Two-sided bounds on the π ionization energies of 2-thiouracil

2-Thiouracil, C₄H₄N₂OS, is the planar ring NH–C(S)–NH–C(O)–CH–CH, numbered 1 to 6 in that order, with S7 on C2 and O8 on C4. The ring atoms lie on a circle in the yz plane, with z pointing from its centre to N1 and numbers increasing from +z towards +y, and outside bonds are radial. It has N1–C2 = 1.37, C2–N3 = 1.37, N3–C4 = 1.40, C4–C5 = 1.47, C5–C6 = 1.36, C6–N1 = 1.37, C2–S7 = 1.67, C4–O8 = 1.22, N–H = 1.01 and C–H = 1.09 Å. Ĥ is the Coulomb Hamiltonian of 10 π electrons (56 more are frozen) in 8 orbitals: π₁² π₂² π₃² π₄² π₅² of Hartree–Fock (RHF) in cc-pVDZ, and the 3 virtual π combinations closest to the STO-3G space. Its rounded integrals define a finite-basis problem, not the continuum one. Energies are in eV, with totals counted from E(RHF) = −735.139 Eh. The Fock levels are π₁ −17.94, π₂ −15.43 (33% on N1), π₃ −13.46 (32% on N3), π₄ −10.57, π₅ −8.95 (63% on S7), π₆ 4.53 (31% on C6), π₇ 5.08 (33% on C2) and π₈ 10.03 (31% on C4). Percentages are uncertified weights of orbitals on atoms and, below, of vectors in excitations i → a of the RHF determinant (only the largest are listed).

ψ is the lowest of 1176 ¹A′ states (in Cs). Bound the vertical ionization energies I₁ ≤ I₂ ≤ …, counted within each symmetry, to ²A″ states of C₄H₄N₂OS⁺ in the same orbitals, with trial spaces of up to n + 1 holes and n particles (1h, 2h1p, …) and sharp floors under higher levels. Bounds are rounded outwards. Widths are taken from the printed bounds; other table entries, intermediate steps and diagnostics use unrounded values.

As exceptions, the intervals for I + ε and comparisons between bounds come from the printed numbers. In the tables, the Ritz value θ₁ is an upper bound, and so is rounded up.

A converged Temple bound fixes ψ's energy at −1.6769. Counted from there, Ritz values θ_j are upper bounds on I_j. Let W be the Gram matrix of their residuals, with W₁₁ = σ₁². Let β_m be level m + 1, rounded down after an untimed diagonalization and proved by a Cholesky factorization, so that I_(m+1) ≥ β_m. If θ_m < β_m, the eigenvalues of the m×m matrix θ_j δ_jk − W_jk/√((β_m − θ_j)(β_m − θ_k)) are lower bounds on I₁ to I_m (Lehmann; Temple for m = 1).

²A″ has 2352 states, beginning with 85% π₅ hole, 80% π₄ hole, 69% π₃ hole and 59% π₂ hole, and β₁ = 9.58, β₂ = 12.04 and β₃ = 13.30. The bare π₅ hole has θ = 8.950 + 1.677, and 21% of its variance is from 2h1p terms; its largest part is 5.9% π₃ π₄ π₅ → π₆ π₈. At 3h2p, θ₁ = 8.370, θ₂ = 9.801, W₁₁ = 6.501, W₂₂ = 7.098 and |W₁₂| = 0.3721. Temple gives I₁ ≥ 8.370 − 6.501/(9.58 − 8.370) ≈ 2.99. For m = 2 the diagonal is 8.370 − 6.501/3.670 = 6.60 and 9.801 − 7.098/2.239 = 6.63, and the coupling 0.3721/√(3.670×2.239) = 0.130, so I₁ ≥ 6.48 and I₂ ≥ 6.74.
space | size | ms | θ₁ | σ₁ | I₁ ≥ (m = 1) | I₁ ≥ (m = 2) | I₁ ≥ (m = 3) | I₂ without β₁ | I₃ without β₂
1h | 5 | 17 | 10.63 | 6.76 | – | – | – | ≤ 12.25 | ≤ 15.14
2h1p | 80 | 18 | 9.90 | 6.39 | – | −26.42 | – | [−8.96, 11.09] | ≤ 13.64
3h2p | 470 | 39 | 8.38 | 2.55 | 2.99 | 6.48 | 3.01 | [7.06, 9.81] | [7.81, 12.35]
4h3p | 1280 | 360 | 8.26 | 1.74 | 5.96 | 7.44 | 7.63 | [8.96, 9.65] | [9.85, 12.11]
5h4p | 2027 | 1800 | 8.191 | 0.433 | 8.055 | 8.141 | 8.153 | [9.536, 9.592] | [11.81, 12.05]
6h5p | 2312 | 2300 | 8.1882 | 0.196 | 8.1605 | 8.1781 | 8.1806 | [9.5809, 9.5887] | [12.016, 12.042]
At 4h3p, m = 3 is 3.7 times as tight as Temple.

The best bounds, including those from β, compare with Koopmans' theorem (ε is the Fock level, as rounded) as follows, for the distinct tabulated levels enclosed to within 2 eV:
state | largest part | I | width/I | Koopmans' −ε | I + ε
1 ²A″ | 85% π₅ hole | [8.1806, 8.1882] | 0.093% | 8.95 | [−0.7694, −0.7618]
2 ²A″ | 80% π₄ hole | [9.5809, 9.5887] | 0.081% | 10.57 | [−0.9891, −0.9813]
3 ²A″ | 69% π₃ hole | [12.04, 12.042] | 0.017% | 13.46 | [−1.420, −1.418]